Free energy of the Blume–Capel model on the bow-tie lattice with two types of bond

The infinite bow-tie lattice has sites A and B in each cell (x,y). With a bare letter meaning cell 0, the bonds of type 1 are the translates of A–A(1,0), A–B and A–B(−1,0); those of type 2 are the translates of A–B(0,−1) and A–B(−1,−1). Each site has a spin σ = +1, 0 or −1. The Boltzmann weight has a factor (2/3)^(σᵢσⱼ) for each bond of type 1, (8/7)^(σᵢσⱼ) for each bond of type 2 and (3/2)^(σᵢ²) for each site. Z sums these weights on a box of N sites with free boundaries. Bound p = lim (ln Z)/N, which is −βf per site.

Bounds are rounded outwards (lower ones down, upper ones up). Gaps and percentages come from the printed numbers, unless stated otherwise.

Give the states +, 0, − independent probabilities (3/8, 1/4, 3/8) on every site. By Gibbs–Bogoliubov, p is at least any state's entropy plus its mean log weight, here 1.0822 + (3/4) ln(3/2), so p ≥ 1.3862.

Order the sites by y, then x, then letter, and write the weight as a product of one factor W per site, which depends on that site and on a few earlier ones, its shield. Summing over the last site turns its W into a number R(shield), and so on backwards, so each site multiplies Z by between min R and max R. Moving a positive factor from some sites in one W to their translates in another leaves p unchanged, and can make R more even. Each site is numbered 0, and its shield 1, 2, … is the first k of its list, but always includes those before the semicolon, with which it interacts.
A: B(−1,0), A(−1,0), B(0,−1), B(−1,−1); B(1,−1), B(2,−1), B(3,−1), B(−2,0)
B: A; B(1,−1), B(0,−1), B(−1,0), B(2,−1), B(−2,0), B(3,−1), B(−3,0)
Shield states are listed up to reversing all spins.

With nothing moved, only the sites that interact with site 0 matter.
A: W = (2/3)^(−σ₀² + σ₀σ₁ + σ₀σ₂) · (8/7)^(σ₀σ₃ + σ₀σ₄). The 41 sums run from R(+−+−) = 2×1.500 + 1 = 4.000 to R(++−−) = 0.5104 + 1 + 4.4082 ≈ 5.919.
B: W = (2/3)^(−σ₀² + σ₀σ₁), so R(+) = 2 + 9/4 = 17/4, R(0) = 2×3/2 + 1 = 4.
Hence, rounding outwards, 4.000 × 4 ≤ e^(2p) ≤ 5.919 × 17/4, and 1.386 ≤ p ≤ 1.613.

At k = 1, move factors from 1 of B to 0 of A; 2,4 of A to 0,3 of A and 1,2 of A to 0,1 of B.
A: W = (2/3)^(−σ₀² + σ₀σ₁ + σ₀σ₂) · (8/7)^(σ₀σ₃ + σ₀σ₄) · (14/13)^(σ₀²) · (15/16)^(σ₀σ₃ − σ₂σ₄) · (8/9)^(σ₁σ₂) · (18/19)^(σ₁²σ₂²). The 41 sums run from R(0000) = 2×1.6154 + 1 ≈ 4.231 to R(+−−−) = 1.4998 + 1.1368 + 2.2487 ≈ 4.885.
B: W = (2/3)^(−σ₀² + σ₀σ₁) · (13/14)^(σ₁²) · (9/8)^(σ₀σ₁) · (19/18)^(σ₀²σ₁²), so R(+) = 1.103 + 0.929 + 1.960 = 3.992, R(0) = 2×1.500 + 1 = 4.000.
Hence, rounding outwards, 4.230 × 3.991 ≤ e^(2p) ≤ 4.886 × 4.000, and 1.413 ≤ p ≤ 1.487.

Next, arbitrary moved factors are optimized for each side separately, the lower one by a local search. The upper bound is then the Markov entropy decomposition, which replaces the entropy per site by that of a site given its shield. Gaps are relative to Δ = p − 1.3689, the gain over uniformly random states, which is 0.0787 at the midpoint of the best bounds.
k | shield states | p ≥ | p ≤ | gap/Δ | time
1 | 43 | 1.422 | 1.473 | 65% | 0.1 s
2 | 46 | 1.424 | 1.468 | 56% | 0.1 s
3 | 55 | 1.437 | 1.456 | 24% | 0.1 s
4 | 82 | 1.439 | 1.456 | 22% | 0.1 s
5 | 244 | 1.4457 | 1.4494 | 4.7% | 0.3 s
6 | 730 | 1.4469 | 1.4483 | 1.8% | 0.6 s
7 | 2,188 | 1.44729 | 1.44789 | 0.76% | 4 s
8 | 6,562 | 1.44746 | 1.44775 | 0.37% | 56 s

Adding B(1,−1) for A and B(2,−1) for B at k = 5 divides the gap by 4.6, while adding B(−1,0) for B at k = 4 removes 11% of it. The Bethe approximation, 1.4628, lies 19% of Δ above the best upper bound. At k = 5, the upper bound is 1.613 with nothing moved, 1.5673 with one-site factors, 1.4502 with pairs, 1.4496 with triples and 1.4494 with four-site factors, as with all factors. Leaving one site that doesn't interact with site 0 out of a k = 5 shield raises the unrounded upper bound by these shares of Δ: for A, B(1,−1) 7.0%; for B, B(1,−1) 11%, B(0,−1) 16%, B(−1,0) 1.2%, B(2,−1) 1.1%.

The local distribution that attains the k = 8 upper bound has, uncertified, ⟨σᵢσⱼ⟩ = −0.170 on type 1, ⟨σᵢσⱼ⟩ = 0.066 on type 2 and ⟨σᵢ²⟩ = 0.776, against 0, 0 and 0.750 in the product state. With the weight (3/2)^(σᵢ²) changed to w^(σᵢ²), w = 10/7 gives p ≤ 1.41010 and w = 63/40 gives p ≤ 1.48582. As p is convex in ln w, with slope ⟨σᵢ²⟩, chords to p ≥ 1.44746 prove 0.765 ≤ ⟨σᵢ²⟩ ≤ 0.787, averaged over sites.